Moment bounds for a ligand-bridged chain of ions of spin 1/2, 3/2 and 1/2, with an extra electron

The cluster has seven orbitals and 10 electrons, with model parameters in eV:
- ions A and C: orbital d₁ at ε = 0; U = 4
- ligands L and M: orbital p at ε = 0; no interaction
- ion B: orbitals d₁, d₂ and d₃ at ε = −4.8; U = 4, J = 0.8
Each atom has Σ εᵢnᵢ + U Σ nᵢ↑nᵢ↓, plus Kanamori's (U − 5J/2)nᵢnⱼ − 2J Sᵢ·Sⱼ + J(c†ᵢ↑c†ᵢ↓cⱼ↓cⱼ↑ + h.c.) for each pair of its orbitals. The hopping −t Σσ (c†ᵢσ cⱼσ + h.c.) has t = 1 for A(d₁)–L(p), B(d₁)–L(p), B(d₁)–M(p) and C(d₁)–M(p).

E(S) is this finite model's lowest energy with total spin S, measured from −5.6 eV, the rounded minimum without hopping. Do high-degree operators on single atoms or bilinears between atoms give the better lower bound?

Bounds are rounded outwards (lower ones down, upper ones up). Gaps and percentages come from the printed numbers, and those marked ≤ are rounded up.

Writing n(s) for n electrons with spin s, the interacting atoms have these lowest energies at and near their fillings:
- A and C: 0(0) at 0; 1(1/2) at 0; 2(0) at 4
- B: 2(0) at −6.4; 2(1) at −8; 3(1/2) at −7.2; 3(3/2) at −9.6; 4(0) at −4; 4(1) at −5.6

Without hopping, a lowest state has 1(1/2) on A, 2(0) on L, 3(3/2) on B, 2(0) on M and 2(0) on C, at −9.6 + 4. With it, numerical eigenvectors give E(0) ≤ −0.8970, E(1) ≤ −0.8807 and E(2) ≤ −0.8818. For certified lower bounds we minimize ⟨H⟩ over symmetric moments that make ⟨X†Y⟩ positive semidefinite for X and Y in one list for the whole cluster, in a state annihilated by Σnᵢ − 10, by the total Sᶻ − S and S⁺, and by operators that lead to an impossible sector. The list always has 1, c, c† and the bilinears within each atom.

One route adds the bilinears between atoms, which gives the D, Q and G conditions. The other makes each interacting atom's density matrix positive, and adds the spin-½ parts of its cubic operators c†cc and quintic ones c†c†ccc, with adjoints, in which just one orbital, a hopping one, appears an odd number of times. For example, with B's orbitals numbered in order, the commutator of c₁↑ with that atom's energy is −4.8c₁↑ + 4n₁↓c₁↑ + 1.6n₂↑c₁↑ + 2.4n₂↓c₁↑ − 0.8S⁻₂c₁↓ + 0.8c†₁↓c₂↓c₂↑ + 1.6n₃↑c₁↑ + 2.4n₃↓c₁↑ − 0.8S⁻₃c₁↓ + 0.8c†₁↓c₃↓c₃↑. Spin dressing adds Sᶻc↑ + S⁻c↓, with an ion's spin and another atom's hopping electron.

constraints | moments for each S | seconds | E(0) ≥ | E(1) ≥ | E(2) ≥ | gap/|E(0)|
atomic density matrices | 63, 119, 119 | 0.3 | −1.517 | −1.380 | −0.8819 | 69%
those + cubic | 80, 153, 153 | 0.8 | −1.070 | −1.051 | −0.8819 | 19%
those + cubic + quintic | 110, 213, 213 | 1.7 | −1.021 | −1.011 | −0.8819 | 14%
DQG | 138, 319, 319 | 0.8 | −0.9075 | −1.013 | −0.8819 | 1.2%
DQG + atomic density matrices | 157, 357, 357 | 2.0 | −0.9022 | −0.9389 | −0.8819 | 0.58%
both routes | 192, 427, 427 | 3.1 | −0.9008 | −0.9229 | −0.8819 | 0.42%
both + spin dressing | 304, 673, 673 | 5.8 | −0.8985 | −0.9086 | −0.8819 | 0.17%

For the singlet, which hopping takes down to −0.897 eV, the atomic route leaves 12 times the gap that DQG does. The trial states put the quintet 15.2 meV above the singlet, and the table proves at least 15.1 meV. These are some uncertified optimal moments for S = 0, each rounded on its own, where a hop is Σσ (c†c + h.c.).

mean of | first row | with cubic | DQG | last row | trial state, symmetrized
electrons in A(d₁) | 1.151 | 1.246 | 1.083 | 1.079 | 1.078
electrons in L(p) | 1.849 | 1.889 | 1.899 | 1.901 | 1.901
electrons in B(d₁) | 1.000 | 1.213 | 1.040 | 1.044 | 1.044
electrons in B(d₂) | 1.500 | 1.258 | 1.497 | 1.499 | 1.499
spin squared on A | 0.637 | 0.562 | 0.685 | 0.689 | 0.690
spin squared on B | 2.000 | 2.475 | 1.883 | 1.892 | 1.894
hop A(d₁)–L(p) | 0.656 | 0.497 | 0.521 | 0.517 | 0.516
hop L(p)–B(d₁) | 0.705 | 0.488 | 0.424 | 0.415 | 0.413
spin product of A and B | −0.885 | −1.059 | −0.882 | −0.888 | −0.889

Scaling every hopping changes the comparison as follows, leaving out S = 2 (within 1 meV throughout).

S | factor | E(S) ≤ | with cubic | gap | DQG | gap
0 | 0.25 | −0.053745 | −0.0713 | 33% | −0.053801 | 0.10%
0 | 0.5 | −0.21705 | −0.2820 | 30% | −0.21788 | 0.38%
0 | 2 | −3.6374 | −3.757 | 3.3% | −3.6716 | 0.94%
0 | 4 | −11.6937 | −12.159 | 4.0% | −11.7190 | 0.22%
1 | 0.25 | −0.0584 | −0.0701 | 20% | −0.250 | 328%
1 | 0.5 | −0.2303 | −0.2769 | 20% | −0.401 | 74%
1 | 2 | −3.5149 | −3.658 | 4.1% | −3.5218 | 0.20%
1 | 4 | −11.41673 | −11.5066 | 0.79% | −11.41748 | ≤0.01%